Ground-state phase diagram of the lattice gas on the Kekulé-distorted honeycomb lattice

The infinite Kekulé-distorted honeycomb lattice has sites (0,−2), (2,−2), (−2,0), (2,0), (−2,2), (0,2), repeated with periods (7,0) and (0,7), with metric R² = x² + xy + y². Each site has an occupation n = 0 or 1, and H = Σ V nᵢnⱼ + Σ W nᵢnⱼnₖ − Σ μ nᵢ, counting each pair once, with couplings labelled by symmetry class. W acts on every image of the triangle (2,0), (5,0), (0,2) (2 per site).

class | R² | example | pairs per site
1 | 4 | (2,0) to (0,2) | 1
2 | 9 | (2,0) to (5,0) | 1/2

Bound the ground-state energy per site, E₀, for all real V₁, V₂, W and μ.

With spatial averages θ = ⟨n⟩, P = ⟨nᵢnⱼ⟩ and T = ⟨nᵢnⱼnₖ⟩, the energy per site is E = −μθ + V₁P₁ + (1/2)V₂P₂ + 2WT. An inequality that holds in every state of a small cluster can be averaged over all the cluster's symmetry images. That makes it a linear constraint on these moments in any configuration, periodic or not. Below, a, b, c, … are the values on a cluster's sites, in order, and brackets give the classes of their pairs.

On the pair a (2,0), b (5,0) [in class 2], L₁ = ⟨(1−a)(1−b)⟩ = 1 − 2θ + P₂ ≥ 0.
On (2,0), (0,2) [in class 1], L₂ = ⟨(1−a)(1−b)⟩ = 1 − 2θ + P₁ ≥ 0.
On the triangle a (2,0), b (5,0), c (0,2) [ab in class 2; abc in T], L₃ = ⟨ab(1−c)⟩ = P₂ − T ≥ 0.
On (2,0), (5,0), (0,2) [ac in class 1; abc in T], L₄ = ⟨ac(1−b)⟩ = P₁ − T ≥ 0.
On (2,0), (5,0), (0,2) [ac in class 1; ab in 2; abc in T], L₅ = ⟨a(1−b)(1−c)⟩ = θ − P₁ − P₂ + T ≥ 0.
On a (2,0), b (5,0), c (0,2), d (5,2), e (0,5), add these lines, whose means follow the arrows:
  c − e → 0
  −bd − 2ac → −3P₁
  de − bc → 0, in a further class 5, with R² = 19
  2abc + ace → 3T
Over 2⁵ states the least sum is −1, so L₆ = 1 − 3P₁ + 3T ≥ 0.
On a (2,0), b (5,0), c (0,2), d (5,2), e (0,5) [ab, ce in 2; ae, de in 5; abd, ace in T], L₇ = ⟨ade + a(1−b)(1−d) + (1−a)(1−d)(1−e) + 2e(1−a)(1−c)⟩ = 1 − 3P₂ + 3T ≥ 0.

These, with the obvious T ≥ 0, enclose a polytope with 10 vertices. As E is linear, its least value at a vertex bounds E₀ from below.

vertex | k with Lₖ = 0 | θ | P₁ | P₂ | T | E
I | 1, 2, 3, 4, 5 | 1 | 1 | 1 | 1 | (2V₁ + V₂ + 4W − 2μ)/2
II | 2, 4, 5, 7 | 2/3 | 1/3 | 2/3 | 1/3 | (V₁ + V₂ + 2W − 2μ)/3
III | 1, 3, 6 | 1/2 | 1/3 | 0 | 0 | (2V₁ − 3μ)/6
IV | 1, 2, 3, 4 | 1/2 | 0 | 0 | 0 | −μ/2
V | 4, 5, 7 | 1/3 | 0 | 1/3 | 0 | (V₂ − 2μ)/6
VI | 3, 4, 5 | 0 | 0 | 0 | 0 | 0
VII | 2, 4, 7 | 1/2 | 0 | 1/3 | 0 | (V₂ − 3μ)/6
VIII | 1, 3, 5, 6 | 2/3 | 2/3 | 1/3 | 1/3 | (4V₁ + V₂ + 4W − 4μ)/6
IX | 1, 2, 5, 6, 7 | 2/3 | 1/3 | 1/3 | 0 | (2V₁ + V₂ − 4μ)/6
X | 3, 5, 6 | 1/3 | 1/3 | 0 | 0 | (V₁ − μ)/3

Periodic structures realize these:
I: the full lattice.
II: vacancies only where x ≡ 0 mod 7 (6-site cell).
III: particles only where 2x − y ≡ 1, 4, 5 mod 7 (6-site cell).
IV: particles only where x − y ≡ 4, 5 mod 7 (6-site cell).
V: particles only where x ≡ 0 mod 7 (6-site cell).
VI: the empty lattice.
VII: particles only where 2x + y ≡ 2, 5, 10, 11 mod 14 (12-site cell).
VIII: vacancies only where x − y ≡ 2, 4, 17, 19 mod 21 (18-site cell).
IX: vacancies only where x − y ≡ 2, 12, 17, 18 mod 21 (18-site cell).
X: particles only where x − y ≡ 2, 4, 17, 19 mod 21 (18-site cell).

As all 10 are realized, the bound is always exact. A realized vertex is a ground state wherever no adjacent vertex (in brackets) is lower, for example:
VIII: V₁ + V₂ + 4W ≥ μ (I), μ ≥ 2V₁ + V₂ + 4W (III), V₁ + 2W ≤ 0 (IX), 2μ ≥ 2V₁ + V₂ + 4W (X).
IX: 2V₁ + V₂ + 6W ≥ μ (I), V₂ + 4W ≥ 0 (II), μ ≥ V₂ (III), μ ≥ 2V₁ + V₂ (IV), μ ≥ V₁ (V), μ ≥ 2V₁ (VII), V₁ + 2W ≥ 0 (VIII), 2μ ≥ V₂ (X).
X: μ ≤ 0 (III), μ ≥ V₁ (VI), 2V₁ + V₂ + 4W ≥ 2μ (VIII), V₂ ≥ 2μ (IX).

The last table starts from the box in which each moment has its own range, and admits the Lₖ by cluster size. It counts the region's vertices and those that a structure realizes. The searches whose results were kept took 0.04 s, with candidate clusters and inequalities already listed.

inequalities | vertices | realized | relative volume
none | 16 | 2 | 150
up to 2 sites | 16 | 3 | 99.7
up to 3 sites | 6 | 4 | 1.04
up to 5 sites | 10 | 10 | 1.00